Handy–Bessis bounds for a planar rotor in the potential 3 sin φ − cos 2φ + 8 sin 2φ

A planar rotor has H = n² + V in units of its rotational constant, with V = 3 sin φ − cos 2φ + 8 sin 2φ and n = −i d/dφ on functions of period 2π. V has a local minimum of −10.1 at φ ≈ −0.789; a local minimum of −6.16 at φ ≈ 2.49; a local maximum of 5.88 at φ ≈ −2.36; a local maximum of 10.4 at φ ≈ 0.905. Bound the lowest level, E₀.

Bounds, including derived ones, are rounded outwards (lower ones down, upper ones up). Widths come from the printed numbers.

The lowest state has no node, so cₜ = ∫ψ cos tφ dφ and sₜ = ∫ψ sin tφ dφ are the moments of a positive measure. For a test function h, (H − E)h = R with
  R = −h″ + (3 sin φ − cos 2φ + 8 sin 2φ − E)h.
At E = E₀, ∫Rψ dφ = 0. Taking h = cos tφ and sin tφ gives
  −0.5cₜ₊₂ + [t² − E]cₜ − 0.5cₜ₋₂ + 4sₜ₊₂ + 1.5sₜ₊₁ − 1.5sₜ₋₁ − 4sₜ₋₂ = 0
  −4cₜ₊₂ − 1.5cₜ₊₁ + 1.5cₜ₋₁ + 4cₜ₋₂ − 0.5sₜ₊₂ + [t² − E]sₜ − 0.5sₜ₋₂ = 0
With c₀ = 1, in terms of E, c₁, s₁ and c₂,
  s₂ = 0.125E − 0.375s₁ + 0.125c₂
  s₃ = (3 − 3E + 16Ec₁ − 52s₁ − 2Es₁ − 6c₂)/65
  c₃ = (192 + 3E + 520c₁ − 16Ec₁ + 247s₁ − 128Es₁ − 189c₂)/520
  s₄ = (7168 + 1087E − 130E² − 3024Ec₁ + 20163s₁ + 1158Es₁ − 31041c₂ + 8190Ec₂)/33800
  c₄ = (3528 + 502E − 130E² + 96Ec₁ − 2652s₁ + 768Es₁ + 1589c₂ − 260Ec₂)/4225

Their Toeplitz matrix must be positive. Where that fails, some h has R > 0, which the integral above forbids at E₀. At E = −8,
  h = 1620 − 1000 cos φ + 1000 sin φ + cos 2φ − 1000 sin 2φ
  h″ = 1000 cos φ − 1000 sin φ − 4 cos 2φ + 4000 sin 2φ
  R = 10459.5 − 6000 cos φ + 10358.5 sin φ − 3108 cos 2φ − 540 sin 2φ − 2000 cos 3φ − 4498.5 sin 3φ + 3999.5 cos 4φ + 504 sin 4φ
R is positive, with minimum 28 at φ ≈ −0.790. As h > 0 too, the local energy E + R/h exceeds E, and E₀ > −8 (Barta).
At E = −6.6,
  h = 5.76 − 3.8 cos φ + 3.46 sin φ − 5.6 sin 2φ + cos 3φ + sin 3φ − cos 4φ
  h″ = 3.8 cos φ − 3.46 sin φ + 22.4 sin 2φ − 9 cos 3φ − 9 sin 3φ + 16 cos 4φ
  R = 20.806 − 18.04 cos φ + 25.606 sin φ − 8.95 cos 2φ − 16.48 sin 2φ + 12.06 cos 3φ + 0.17 sin 3φ − 1.7 cos 4φ + 4.3 sin 4φ − 4.5 cos 5φ + 2 sin 5φ + 0.5 cos 6φ − 4 sin 6φ
R is positive, with minimum 0.053 at φ ≈ −0.815. Also h > 0, so E₀ > −6.6.
At E = −5.5,
  h = 17.1 − 24 cos φ + 23 sin φ + 0.5 cos 2φ − 10 sin 2φ + 3 cos 3φ + 3 sin 3φ + cos 4φ
  h″ = 24 cos φ − 23 sin φ − 2 cos 2φ + 40 sin 2φ − 27 cos 3φ − 27 sin 3φ − 16 cos 4φ
  R = 88.3 − 56.5 cos φ + 102.05 sin φ − 42.85 cos 2φ − 2.7 sin 2φ − 21.5 cos 3φ − 64.75 sin 3φ + 56.75 cos 4φ + 11.5 sin 4φ − 13.5 cos 5φ + 12 sin 5φ − 0.5 cos 6φ + 4 sin 6φ
R is positive, with minimum 0.093 at φ ≈ −1.20. Here h changes sign at φ ≈ −1.79 and 0.255. Kept only where h < 0, so that hR < 0, the test function is a trial state of energy below E, so E₀ < −5.5.
The table has the best bounds found as more moments are used, each with an exactly checked h. Diagonalization guides the search for E. The interval's width is relative to the first excitation energy, E₁ − E₀ ≈ 3.68.

moments up to | matrix size | E₀ | width | seconds
harmonic 2 | 3 | [−10.2, 10.5] | 5.6 | 0.03
harmonic 4 | 5 | [−7.6, 1.1] | 2.4 | 0.03
harmonic 6 | 7 | [−6.53, −5.75] | 0.21 | 0.04
harmonic 8 | 9 | [−6.286, −6.211] | 0.020 | 0.06
harmonic 10 | 11 | [−6.2528, −6.2480] | 0.0013 | 0.09
harmonic 12 | 13 | [−6.25051, −6.25029] | 6.0×10⁻⁵ | 0.1
harmonic 14 | 15 | [−6.2504042, −6.2503980] | 1.7×10⁻⁶ | 0.2
harmonic 16 | 17 | [−6.25040116, −6.25040101] | 4.1×10⁻⁸ | 0.2

E₀ is concave in the coefficient of sin φ in V, with slope ⟨sin φ⟩. The same method gives E₀ ≥ −5.9831052 at 2.6 and E₀ ≥ −6.5203545 at 3.4. The chords to E₀ ≤ −6.25040101 at 3 put ⟨sin φ⟩ in [−0.6749, −0.6682], and diagonalization gives −0.6716.

Let E* be the lowest level for V = 3 sin φ − 0.5 cos 2φ + 8 sin 2φ. With test functions h,
  R = −h″ + (3 sin φ − 0.5 cos 2φ + 8 sin 2φ − E)h
  −0.25cₜ₊₂ + [t² − E]cₜ − 0.25cₜ₋₂ + 4sₜ₊₂ + 1.5sₜ₊₁ − 1.5sₜ₋₁ − 4sₜ₋₂ = 0
  −4cₜ₊₂ − 1.5cₜ₊₁ + 1.5cₜ₋₁ + 4cₜ₋₂ − 0.25sₜ₊₂ + [t² − E]sₜ − 0.25sₜ₋₂ = 0
  s₂ = (2E − 6s₁ + c₂)/16
  s₃ = (6 − 12E − 32c₁ + 64Ec₁ − 215s₁ − 4Es₁ − 12c₂)/257
  c₃ = (768 + 6E + 2072c₁ − 32Ec₁ + 750s₁ − 512Es₁ − 765c₂)/2056
At E = −8,
  h = 560 − 400 cos φ + 400 sin φ − cos 2φ − 300 sin 2φ
  h″ = 400 cos φ − 400 sin φ + 4 cos 2φ + 1200 sin 2φ
  R = 3880.25 − 2350 cos φ + 3781.5 sin φ − 892 cos 2φ + 280 sin 2φ − 1050 cos 3φ − 1701.5 sin 3φ + 1200.25 cos 4φ + 71 sin 4φ
R is positive, with minimum 2.5 at φ ≈ −0.831. Also h > 0, so E* > −8.
Moments up to harmonic 16 put E* in [−6.27468956, −6.27468941], and E* − E₀ in [−0.02428855, −0.02428825].